The best order of 4 unequal inverse-square repellers in a linear harmonic trap

4 classical particles move on the x axis: 2 of kind A (charge q = 4, trap energy 0.5x²), 1 of kind B (charge q = 6, trap energy 0.5x²) and 1 of kind C (charge q = 9, trap energy 0.5x²). A pair at distance r adds qq′/r². Find the order in the ground state, and enclose its energy E₀.

Bounds, including the cost of other orders, are rounded outwards (lower ones down, upper ones up), and the closest rival's energy down and its slack up. Percentages come from the printed bounds.

Clusters first. Write each trap energy as kx²/2. The k total 4, so Lagrange's identity bounds the trap energy below by Σ_pairs kk′r²/8, and each pair can be minimized alone.
pair | number | energy | best r | minimum
AA | 1 | (1/8)r² + 16/r² | 3.364 | 2.8284
AB | 2 | (1/8)r² + 24/r² | 3.722 | 3.4641
AC | 2 | (1/8)r² + 36/r² | 4.12 | 4.2426
BC | 1 | (1/8)r² + 54/r² | 4.559 | 5.1962
So E₀ ≥ 23.43. The sum of a triple's three such pair energies has the minimum (certified as below) AAB 11.686 (×1), AAC 13.263 (×1), BAC 14.777 (×2). Each pair lies in 2 triples, and dividing the total by 2 gives E₀ ≥ 27.25.

In a fixed order each pair energy is convex in x′ − x, so it lies above its tangent at trial positions, a constant force 2qq′/r³. The particles then decouple. With G the net force on one from the others, minimizing kx²/2 − Gx gives E ≥ E_trial − Σ (kx − G)²/(2k) for that whole order. Take BAAC at −3.7, −1.1, 1, 3.8. For each later particle, a row gives the distance, the pair energy and the force on that particle.
B₁ | 2.6, 3.5503, 2.731 | 4.7, 1.0865, 0.462 | 7.5, 0.96, 0.256
A₂ | 2.1, 3.6281, 3.455 | 4.9, 1.4994, 0.612
A₃ | 2.8, 4.5918, 3.28
particle | G | kx | slack
B₁ | −3.449 | −3.7 | 0.0315
A₂ | −1.336 | −1.1 | 0.0278
A₃ | 0.637 | 1 | 0.0659
C₄ | 4.148 | 3.8 | 0.0606
The rows' pair energies sum to 5.5968 + 5.1275 + 4.5918, and the trap adds 15.1700. The minimum for BAAC is therefore in [30.30, 30.49].

trial for BAAC | lower | upper | gap/E₀
equal spacing 2.5 from −3.75, matched to the equilibrium | 22.4 | 31.2 | 29%
equilibrium rounded to 0.1 | 30.30 | 30.49 | 0.62%
equilibrium rounded to 0.01 | 30.46339 | 30.46416 | 0.0025%
equilibrium rounded to 0.001 | 30.464052 | 30.464065 | 4.3×10⁻⁵%
Measured from the final upper bound, the cluster bounds leave 23% and 11%.

The closest rival, ABAC, taken at −3.7, −1.3, 1.1, 3.9, has the unbalanced forces −0.226, 0.532, −0.618, 0.312, so it can't go below its energy less its slack, 32.139 − 0.407 = 31.732. Certifying all 6 orders (up to reflection) at their equilibria, in interval arithmetic, took under 0.01 s.
rank | order | spacings | E, at least
1 | BAAC | 2.54, 2.09, 2.88 | 30.464063
2 | ABAC | 2.45, 2.33, 2.88 | 32.11
3 | AABC | 2.22, 2.31, 3.15 | 32.36
4 | ACAB | 2.70, 2.60, 2.53 | 34.04
5 | AACB | 2.21, 2.58, 3.06 | 34.32
6 | ABCA | 2.42, 2.87, 2.69 | 35.93
The first equilibrium's energy is at most 30.464064. So 30.464063 ≤ E₀ ≤ 30.464064, and the ground state is BAAC. Any inequivalent order costs at least 1.6 more, about 5.3% of E₀.